Consistent marginals for the spin-1 Heisenberg dimerized J₁–J₂ chain with single-ion anisotropy and a field along z

Each cell n ∈ ℤ has spins aₙ and bₙ of length 1 (ħ = 1), and

H = Σₙ [aₙ·bₙ + 0.75 bₙ·aₙ₊₁ + 2 (aₙ·aₙ₊₁ + bₙ·bₙ₊₁) − 0.5 [(aᶻₙ)² + (bᶻₙ)²] − 3 (aᶻₙ + bᶻₙ)].

Bound the ground-state energy per cell, e, by requiring a cluster's density matrix to look translation invariant.

Gaps and percentages come from the printed, rounded numbers, unless stated otherwise.

On the consecutive sites a₁, b₁, a₂, b₂, a₃ (written a₁…a₃), sharing each term equally among its copies gives

K = (1/2) (a₁·b₁ + a₂·b₂) + (3/8) (b₁·a₂ + b₂·a₃) + a₁·a₂ + a₂·a₃ + 2 b₁·b₂ − (1/6) [(aᶻ₁)² + (aᶻ₂)² + (aᶻ₃)²] − (1/4) [(bᶻ₁)² + (bᶻ₂)²] − aᶻ₁ − aᶻ₂ − aᶻ₃ − (3/2) (bᶻ₁ + bᶻ₂),

whose translates add up to H. The lowest sectors of K begin at −7.715 for total Sᶻ = 0 (51 states), −8.8532 for 1 (45) and −8.177 for 2 (30). So e ≥ −8.854 (bounds are verified and rounded outwards). Averaged over translations, the true state has the same reduced density matrix (marginal) on a₁b₁a₂ and a₂b₂a₃, and minimizing ⟨K⟩ under that condition raises the bound to −8.048. To see what matters, each row below requires one more operator to have the same mean on all its copies in the cluster. Each was picked for its gain and simplicity, from up to 13 tried at that step. Any last rows that gained almost nothing are left out.

operator | copies' means in the previous optimal density matrix | e ≥ | part of the full gain so far | lost if only this row is dropped (from unrounded values)
aᶻₙ | 0.75, −0.58, 0.79 | −8.199 | 81% | under 0.1%
aₙ·bₙ | −0.56, −0.26 | −8.161 | 86% | 10%
bₙ·aₙ₊₁ | 0.29, 0.02 | −8.093 | 94% | 9%
aᶻₙ(aᶻₙ₊₁)² | 0.117, 0.051 | −8.084 | 96% | 0.6%
(aᶻₙ)² | 0.654, 0.645, 0.636 | −8.082 | 96% | 0.5%
(aᶻₙ)²aᶻₙ₊₁ | 0.082, 0.099 | −8.078 | 96% | 0.5%

The multipliers of these conditions add terms that cancel between translates. Rounded, they give the certificate

K′ = 0.1 a₁·b₁ + 0.9 a₂·b₂ + 0.9 b₁·a₂ − 0.15 b₂·a₃ + a₁·a₂ + a₂·a₃ + 2 b₁·b₂ + 0.2 (aᶻ₁)² − 0.9 (aᶻ₂)² + 0.2 (aᶻ₃)² − 0.25 (bᶻ₁)² − 0.25 (bᶻ₂)² − 1.2 aᶻ₁ − 0.7 aᶻ₂ − 1.1 aᶻ₃ − 1.5 bᶻ₁ − 1.5 bᶻ₂ + 0.6 aᶻ₁(aᶻ₂)² − 0.6 aᶻ₂(aᶻ₃)² − 0.5 (aᶻ₁)²aᶻ₂ + 0.5 (aᶻ₂)²aᶻ₃.

The lowest sectors of K′ begin at −7.956 for total Sᶻ = −1, −7.939 for 0, −8.095 for 1 and −7.980 for 2. So e ≥ −8.095. The last row's −8.078 uses the multipliers before rounding, and the full −8.048 uses all the conditions, in separate certificates.

Matrix-product states of bond dimension χ give e ≤ −6.308 (χ = 2), −6.831 (χ = 4), −6.896 (χ = 8), −6.928 (χ = 16) and −6.938 (χ = 32). The best product state found has −5.709, so the correlation energy is about 1.229. The table's three lower bounds impose no condition, equal means for the terms of H, and equal marginals. The gap from the third to −6.938 is given relative to the correlation energy.

best cluster tried of each length | states | no condition | terms of H | marginals | gap | time
a₁…b₂ | 81 | −8.712 | −8.712 | −8.712 | 144% | 0.1 s
a₁…a₃ | 243 | −8.854 | −8.085 | −8.048 | 90% | 0.3 s
a₁…b₃ | 729 | −8.636 | −7.436 | −7.319 | 31% | 1 s

Hence −7.319 ≤ e ≤ −6.938. The lower bound comes from the marginals on a₁…b₃, by a separate certificate that is not printed. On a₁…b₃, operators outside H close 23% of the gap left at −7.436.

uncertified mean (a selection) | optimum on 5 spins | on 6 | trial state
aₙ·bₙ | −0.221 | −0.364 | −0.729
bₙ·aₙ₊₁ | 0.220 | 0.326 | 0.650
aₙ·aₙ₊₁ | −1.200 | −1.286 | −1.196
bₙ·bₙ₊₁ | −1.975 | −1.286 | −1.196
(aᶻₙ)² | 0.621 | 0.638 | 0.623
(bᶻₙ)² | 0.696 | 0.638 | 0.623
aᶻₙ | 0.319 | 0.236 | 0.215
bᶻₙ | 0.009 | 0.236 | 0.215

The optimum has entropy 0.18 bits on a₁…a₃ but 3.03 on a₁b₁a₂, a drop that no translation-invariant state can have. On a₁…b₃ the drop is 1.5 bits.

With coefficient g on O = aᶻₙ + bᶻₙ, equal marginals within a₁…b₃ and freshly optimized trial states with χ ≤ 16 give:

g | e ≥ | e ≤ | product state | gap | ⟨O⟩ at the optimum | in the trial state
−0.75 | −6.843 | −6.502 | −5.250 | 27% | 0.035 | 0.000
−1.5 | −6.896 | −6.502 | −5.250 | 31% | 0.119 | 0.000
−3 | −7.319 | −6.928 | −5.709 | 32% | 0.473 | 0.433
−4.5 | −8.248 | −7.796 | −6.891 | 50% | 0.667 | 0.728
−6 | −9.443 | −9.126 | −8.545 | 55% | 1.000 | 1.050